Closed walks for free fermions on the infinite checkerboard lattice

Each site has one fermion mode, and the number of particles is free. Letters name the sites of a cell, subscripts give the cell's coordinates, and H is the sum of h over all translations. Enclose the ground-state energy per cell, e₀, for
  (a) h = (−a₀₀†b₀₀ − a₀₀†b₁₀ − b₀₀†a₀₁ − b₁₀†a₀₁ − 2a₀₀†a₁₀ − 2b₀₀†b₀₁ + h.c.)
  (b) h = (a₀₀†b₀₀ + a₀₀†b₁₀ + b₀₀†a₀₁ + b₁₀†a₀₁ − a₀₀†a₁₀ − b₀₀†b₀₁ + h.c.)
  (c) h = (−a₀₀†b₀₀ − a₀₀†b₁₀ − b₀₀†a₀₁ − b₁₀†a₀₁ − 2a₀₀†a₁₀ − 2b₀₀†b₀₁ + h.c.) + a₀₀†a₀₀ + b₀₀†b₀₀
  (d) h = (−a₀₀†b₀₀ − a₀₀†b₁₀ − b₀₀†a₀₁ − b₁₀†a₀₁ − a₀₀†a₁₀ − b₀₀†b₀₁ + h.c.) + a₀₀†a₀₀ + b₀₀†b₀₀

Bounds, including intermediate ones, are rounded outwards (lower ones down, upper ones up). Percentages come from the rounded numbers as printed.

(a) Let T be the one-particle matrix, with traces per cell. Filling its negative levels gives e₀ = (tr T − S)/2, with S = tr |T|. S is bounded through the traces of powers of T, which are sums over closed walks. Here tr T = 0. Applied to each site's unit vector, T, T² and T³ give the nonzero amplitudes (with × marking repeats)
  site a (and b, in another order): {−2 ×2, −1 ×4}, {1 ×4, 2 ×12, 4 ×6, 12}, {−44 ×2, −29 ×4, −24, −16 ×2, −12 ×4, −11 ×8, −8 ×4, −5 ×4, −4 ×14, −2 ×4}
Their squared norms add up to tr T² = 2·12 = 24, tr T⁴ = 2·292 = 584 and tr T⁶ = 2·10464 = 20928. By Hölder's inequality, √((tr T²)³/tr T⁴) ≤ S ≤ √(n tr T²) for n sites. That is √(24³/584) ≤ S ≤ √(2·24), or 4.8653 ≤ S ≤ 6.9283.

By the rows' sums of absolute values, every level has a size x between 0 and 8. Sum over the levels a polynomial that is nonnegative there, and whose only odd power is x:
  (x − 3)²(8 − x)(x + 14) = −x⁴ + 139x² − 726x + 1008, so S ≤ (−584 + 139·24 + 1008·2)/726 = 2384/363 ≤ 6.5675
  (x² − 9x + 17)²(x² + 18x + 98) = x⁶ − 111x⁴ + 6051x² − 24786x + 28322, so S ≤ (20928 − 111·584 + 6051·24 + 28322·2)/24786 ≤ 6.3735
  x(x − 4)²(8 − x)(x² + 16x + 72) = −x⁶ + 104x⁴ − 3712x² + 9216x, so S ≥ (20928 − 104·584 + 3712·24)/9216 = 385/72 ≥ 5.3472
Finally, e₀ = −S/2.

Hence −3.1868 ≤ e₀ ≤ −2.6736, a gap of 19% of the upper bound's depth below the spectrum's mean (at 0). A grid of wavevectors gives −3.017 (uncertified).

(b) Here tr T = 0. Applied to each site's unit vector, T, T² and T³ give the nonzero amplitudes
  site a (and b): {−1 ×2, 1 ×4}, {−2 ×4, −1 ×8, 1 ×6, 2 ×4, 6}, {−13 ×2, −12, −8 ×2, −6 ×4, −4 ×2, −2 ×6, −1 ×6, 1 ×8, 2 ×4, 5 ×8, 14 ×4}
So tr T² = 2·6 = 12, tr T⁴ = 2·82 = 164 and tr T⁶ = 2·1824 = 3648. By Hölder's inequality, √(12³/164) ≤ S ≤ √(2·12), or 3.2460 ≤ S ≤ 4.8990.

Now x ≤ 6:
  (x − 2)²(6 − x)(x + 10) = −x⁴ + 72x² − 256x + 240, so S ≤ (−164 + 72·12 + 240·2)/256 = 295/64 ≤ 4.6094
  (x² − 7x + 10)²(x² + 14x + 59) = x⁶ − 68x⁴ + 2211x² − 6860x + 5900, so S ≤ (3648 − 68·164 + 2211·12 + 5900·2)/6860 = 1101/245 ≤ 4.4939
  x(x − 3)²(6 − x)(2x² + 24x + 81) = −2x⁶ + 117x⁴ − 2349x² + 4374x, so S ≥ (2·3648 − 117·164 + 2349·12)/4374 = 2716/729 ≥ 3.7256
Finally, e₀ = −S/2.

Hence −2.2470 ≤ e₀ ≤ −1.8628, a gap of 21% of the upper bound's depth below the spectrum's mean (at 0). A grid of wavevectors gives −2.175.

(c) Here tr T = 2. Applied to each site's unit vector, T, T² and T³ give the nonzero amplitudes
  site a (and b): {−2 ×2, −1 ×4, 1}, {−2 ×2, 1 ×4, 2 ×14, 4 ×2, 13}, {−44 ×2, −20 ×4, −10 ×2, −9 ×4, −8 ×2, −5 ×12, −4 ×14, −2 ×4, 4 ×2, 13}
So tr T² = 2·13 = 26, tr T⁴ = 2·269 = 538 and tr T⁶ = 2·6865 = 13730. By Hölder's inequality, √(26³/538) ≤ S ≤ √(2·26), or 5.7156 ≤ S ≤ 7.2112.

Now x ≤ 9:
  (2x − 7)²(9 − x)(x + 16) = −4x⁴ + 723x² − 4375x + 7056, so S ≤ (−4·538 + 723·26 + 7056·2)/4375 = 7.0304
  (x² − 8x + 14)²(x² + 16x + 78) = x⁶ − 86x⁴ + 3788x² − 14336x + 15288, so S ≤ (13730 − 86·538 + 3788·26 + 15288·2)/14336 ≤ 6.7332
Finally, e₀ = (2 − S)/2.

Hence −2.3666 ≤ e₀ ≤ −1.8578, a gap of 18% of the upper bound's depth below the spectrum's mean (at 1). A grid of wavevectors gives −2.268.

(d) Here tr T = 2. Applied to each site's unit vector, T, T² and T³ give the nonzero amplitudes
  site a (and b): {−1 ×6, 1}, {1 ×14, 2 ×2, 7}, {−11 ×4, −10 ×2, −3 ×4, −2 ×20, −1 ×16, 7}
So tr T² = 2·7 = 14, tr T⁴ = 2·71 = 142 and tr T⁶ = 2·865 = 1730. By Hölder's inequality, √(14³/142) ≤ S ≤ √(2·14), or 4.3959 ≤ S ≤ 5.2916.

Now x ≤ 7:
  (2x − 5)²(7 − x)(x + 12) = −4x⁴ + 411x² − 1805x + 2100, so S ≤ (−4·142 + 411·14 + 2100·2)/1805 = 26/5 = 5.2
  (x² − 6x + 8)²(x² + 12x + 44) = x⁶ − 48x⁴ + 1200x² − 3456x + 2816, so S ≤ (1730 − 48·142 + 1200·14 + 2816·2)/3456 = 2891/576 ≤ 5.0191
  x(x − 3)²(7 − x)(13x² + 169x + 600) = −13x⁶ + 934x⁴ − 19953x² + 37800x, so S ≥ (13·1730 − 934·142 + 19953·14)/37800 = 6043/1350 ≥ 4.4762
Finally, e₀ = (2 − S)/2.

Hence −1.5096 ≤ e₀ ≤ −1.2381, a gap of 12% of the upper bound's depth below the spectrum's mean (at 1). A grid of wavevectors gives −1.419.